Eight electrons with spin and two valleys in a two-dimensional parabolic dot

N = 8 electrons with spin and two valleys have H = Σ½(pᵢ² + rᵢ²) + ΣV(rᵢⱼ) on ℝ², in oscillator units, with V = 4/r for each of 28 pair distances r. E is the ground-state energy.

Bounds are rounded outwards (lower ones down, upper ones up), and the constants in the tangent and Onsager bounds in the safe direction. Gaps come from the printed numbers.

Filling shells gives 4 × 1 + 4 × 2 = 12 for V = 0, of which 11 is internal. Keeping fractions x of the internal kinetic energy and y of the trap leaves 11√(xy).

Tangent: convexity in r² gives 1/r ≥ 3/(2 × 3.25) − r²/(2 × 3.25³). Over 28 pairs that uses 8 × 4/3.25³ ≤ 0.93219 of the trap, so E ≥ 1 + 11√0.06781 + 168/3.25, at least 55.55.

Pairs: give them 0.9 of the kinetic energy and 0.99 of the trap, as 1.8p²/8 + 0.99r²/16 + 4/r each. Its levels are certified to be at least 2.0865 if even and 2.1098 if odd, and the Young diagram [4²] allows the most even pairs, (28 + 8)/2 = 18. So E ≥ 1 + 11√(0.1 × 0.01) + 18 × 2.0865 + 10 × 2.1098 ≥ 60.00. Giving them everything, as Hall and Post do, yields 60.19, which is better.

Onsager: centre a countercharge 8 on the centre of mass, ρ = 0, with surface density ∝ √(4.4² − ρ²). In the plane its potential is at least 6π(1 − ρ²/38.72)/4.4, and its self-energy is 19.2π/4.4. Spreading each electron on a sphere of radius 4.4/√24 costs at most √24/4.4. As field energy is positive, ΣV + 0.885122 × ½Σρᵢ² ≥ 4 × (20.5631 − 8.9073) up to rounding, so E ≥ 1 + 11√0.114878 + 46.6232, at least 51.35.

From above, average the C(8, 4) determinants of least quanta at internal frequency Ω. By relative quanta q, with 1/r in units of √(πΩ/2):
q | pairs | ⟨1/r⟩ | product
0 | 195/14 | 1 | 13.929
1 | 85/7 | 1/2 | 6.071
2 | 27/14 | 1/2 | 0.964
The sum is 20.964, so the energy is 1 + 5.5(Ω + 1/Ω) + 105.098√Ω, and Ω = 0.22 gives E ≤ 76.51.

Relative to the shift 76.51 − 12, the gaps are 32% for the tangent, 25% for pairs and 39% for Onsager, so 60.19 ≤ E ≤ 76.51.

For other N:
N | free | tangent point | tangent bound | radius | Onsager | Ω | upper
4 | 4 | 2.6 | 15.74 | 3.55 | 12.06 | 0.21 | 22.25
7 | 10 | 3.15 | 43.90 | 4.2 | 39.40 | 0.22 | 60.62
9 | 14 | 3.4 | 68.29 | 4.55 | 64.65 | 0.21 | 93.87
16 | 32 | 4.1 | 184.89 | 5.45 | 193.37 | 0.18 | 253.60